Quenched free energy of dimers bound cooperatively to a disordered chain

Dimers cover pairs of neighbouring sites of an infinite chain without overlapping. A step adds a site, with weight v if it is empty or u if a dimer starts there, times x if that dimer touches the one before. Steps are independently of type A with (u, v) = (1, 5) or B with (u, v) = (5, 1), with probabilities 4/5 and 1/5, and x = 2 throughout. Bound γ = lim ⟨ln Z⟩/N = −βf per step.

Bounds are rounded outwards (lower ones down, upper ones up), as are the least and greatest ratios below. Gaps come from the printed numbers.

The state is the last site: empty, a dimer's start or its end. From the old state (row) to the new (column), the transfer matrices are A = [5 1 0; 0 0 1; 5 2 0] and B = [1 5 0; 0 0 1; 1 10 0].

By Jensen, averaging Z itself bounds γ from above: (4/5)A + (1/5)B = [21 9 0; 0 0 5; 21 18 0]/5 has the characteristic polynomial 25λ³ − 105λ² − 90λ + 189 and top eigenvalue 4.6250, so γ ≤ 1.5315. Multiplying each type's matrix by some c > 0 only adds ⟨ln c⟩ to γ, but can improve this annealed bound (Morita). Annealing shifts the types' frequencies to 0.893 and 0.107, and c = (5, 9) counters that. It gives [109 65 0; 0 0 29; 109 130 0]/5, with eigenvalue 25.1959, and subtracting (4/5) ln 5 + (1/5) ln 9 leaves γ ≤ 1.4997. Such weights on runs of 2, 3 and 4 steps give 1.49734, 1.497105 and 1.4970802. From below, ln Z is convex in the entries' logarithms, so each entry may be replaced by its geometric mean: [3.6239 1.3797 0; 0 0 1; 3.6239 2.7595 0] has eigenvalue 4.00124, and γ ≥ 1.3866.

End the product of matrices with the column e = (4, 1, 4), which doesn't change γ. A step M after the k steps W multiplies Z by a weighted mean of the ratios of WMe's components to We's, whatever came earlier. So the mean logarithms of the least and greatest ratio bound γ.
k = 0: Ae = (21, 4, 22): 4 to 11/2; Be = (9, 4, 14): 9/4 to 4. So (4/5) ln 4 + (1/5) ln(9/4) ≤ γ ≤ (4/5) ln(11/2) + (1/5) ln 4, or 1.271 ≤ γ ≤ 1.642.
k = 1: AAe = (109, 22, 113): 113/22 to 11/2; ABe = (49, 14, 53): 7/3 to 7/2; BAe = (41, 22, 61): 61/14 to 11/2; BBe = (29, 14, 49): 29/9 to 7/2. So (16/25) ln(113/22) + (4/25) ln(7/3) + (4/25) ln(61/14) + (1/25) ln(29/9) ≤ γ ≤ (4/5) ln(11/2) + (1/5) ln(7/2), or 1.465 ≤ γ ≤ 1.615.
k = 2: AAAe = (567, 113, 589): 113/22 to 589/113; AABe = (259, 53, 273): 259/109 to 273/113; ABAe = (227, 61, 249): 61/14 to 249/53; ABBe = (159, 49, 173): 159/49 to 7/2; BAAe = (219, 113, 329): 113/22 to 329/61; BABe = (119, 53, 189): 53/22 to 189/61; BBAe = (151, 61, 261): 61/14 to 261/49; BBBe = (99, 49, 169): 99/29 to 7/2. So 1.469 ≤ γ ≤ 1.512.
k = 3: AAAAe = (2948, 589, 3061): 5.196 to 589/113; AAABe = (1348, 273, 1401): 2.377 to 273/113; AABAe = (1196, 249, 1257): 419/91 to 249/53; AABBe = (844, 173, 893): 844/259 to 893/273; ABAAe = (1208, 329, 1321): 5.305 to 329/61; ABABe = (648, 189, 701): 701/249 to 189/61; ABBAe = (816, 261, 877): 877/173 to 261/49; ABBBe = (544, 169, 593): 544/159 to 169/49; BAAAe = (1132, 589, 1697): 5.158 to 589/113; BAABe = (524, 273, 789): 524/219 to 273/113; BABAe = (532, 249, 837): 31/7 to 249/53; BABBe = (404, 173, 649): 173/53 to 649/189; BBAAe = (784, 329, 1349): 5.168 to 329/61; BBABe = (384, 189, 649): 649/261 to 189/61; BBBAe = (456, 261, 761): 761/169 to 261/49; BBBBe = (344, 169, 589): 169/49 to 589/169. The unrounded ratios give 1.492 ≤ γ ≤ 1.510.

Gaps are relative to the plain annealed bound's excess over the last row's midpoint, 0.0344.
k | sequences | γ ≥ | γ ≤ | gap | time
3 | 16 | 1.492 | 1.510 | 52% | <0.01 s
4 | 32 | 1.4929 | 1.4990 | 18% | <0.01 s
5 | 64 | 1.4964 | 1.4988 | 7.0% | <0.01 s
6 | 128 | 1.49648 | 1.49732 | 2.4% | <0.01 s
7 | 256 | 1.49698 | 1.49730 | 0.93% | <0.01 s
8 | 512 | 1.49699 | 1.49711 | 0.35% | <0.01 s
10 | 2,048 | 1.497062 | 1.497079 | 0.049% | 0.01 s
12 | 8,192 | 1.4970718 | 1.4970741 | 0.0067% | 0.04 s
14 | 32,768 | 1.49707319 | 1.49707350 | 0.00090% | 0.2 s

The periodic chain AABAA = [1450 425 36; 300 85 9; 1525 450 37] grows at 1.4725 per step, below γ. Long pure stretches, with eigenvalues 5.1997 and 3.4679, give 1.5676, above γ.